Moments of a positive wave function for a quartic-plus-sextic potential in two dimensions

(a) A particle in two dimensions has H = −∇² + V with V = r⁶ + 2r⁴ (ħ²/2m = 1). E₀ is its lowest energy with angular momentum ℓ = 2. Enclose E₀ by the method of Handy and Bessis, with no trial state.
(b) As in (a), with V = r⁶ + 4r⁴.

Bounds are rounded outwards (lower ones down, upper ones up). Gaps and percentages come from the rounded numbers as printed.

(a) Writing ψ = r²e^(2iθ)f(r) makes f a radial function in 6 dimensions, with ∇²f = f″ + 5f′/r and weight r⁵.

The lowest eigenfunction f is positive, so μₙ = (r²ⁿ e^(−r⁴/4 − r²/2), f) are moments of a positive measure; set μ₀ = 1. Moving H onto the test function gives Eμₙ = (H(r²ⁿ e^(−r⁴/4 − r²/2)), f), which fixes each next moment.

Eμ₀ = 6μ₀ + 7μ₁ gives μ₁ = (E − 6)/7. Now μ₁ ≥ 0, that is E ≥ 6.

Eμ₁ = −12μ₀ + 10μ₁ + 11μ₂ gives μ₂ = (E² − 16E + 144)/77. By Cauchy–Schwarz, μ₀μ₂ − μ₁² ≥ 0, that is −E² + 5E + 153 ≥ 0. Its real zeros are near −10.1 and 15.119. It is negative for E ≥ 15.2, so E₀ < 15.2.

Eμ₂ = −32μ₁ + 14μ₂ + 15μ₃ gives μ₃ = (E³ − 30E² + 720E − 4128)/1155. By Cauchy–Schwarz, μ₁μ₃ − μ₂² ≥ 0, that is −E⁴ + 21E³ + 435E² − 5952E − 9648 ≥ 0. Its real zeros are near −18.5, −1.47, 12.425 and 28.5. It is negative on [6, 12.4], so E₀ > 12.4.

So 12.40 ≤ E₀ ≤ 15.20, a gap of 21% of the height above the bottom of the well. Numerically (uncertified) E₀ ≈ 13.535. On the same scale the lower bounds 6.00 and 12.40 miss it by 56% and 8.4%, and the upper by 12%.

(b) The lowest eigenfunction f is positive, so μₙ = (r²ⁿ e^(−r⁴/4 − r²), f) are moments of a positive measure; set μ₀ = 1. Moving H onto the test function gives Eμₙ = (H(r²ⁿ e^(−r⁴/4 − r²)), f), which fixes each next moment.

Eμ₀ = 12μ₀ + 4μ₁ gives μ₁ = (E − 12)/4. Now μ₁ ≥ 0, that is E ≥ 12.

Eμ₁ = −12μ₀ + 20μ₁ + 8μ₂ gives μ₂ = (E² − 32E + 288)/32. By Cauchy–Schwarz, μ₀μ₂ − μ₁² ≥ 0, that is 16E − E² ≥ 0. Its real zeros are near 0 and 16.0000. It is negative for E ≥ 16.01, so E₀ < 16.01.

Eμ₂ = −32μ₁ + 28μ₂ + 12μ₃ gives μ₃ = (E³ − 60E² + 1440E − 11136)/384. By Cauchy–Schwarz, μ₁μ₃ − μ₂² ≥ 0, that is −E⁴ + 48E³ − 480E² − 1536E + 18432 ≥ 0. Its real zeros are near −5.87, 6.35, 15.3986 and 32.1. It is negative on [12, 15.39], so E₀ > 15.39.

So 15.39 ≤ E₀ ≤ 16.01, a gap of 4.0% of the height above the bottom of the well. Numerically (uncertified) E₀ ≈ 15.576. On the same scale the lower bounds 12.00 and 15.39 miss it by 23% and 1.2%, and the upper by 2.8%.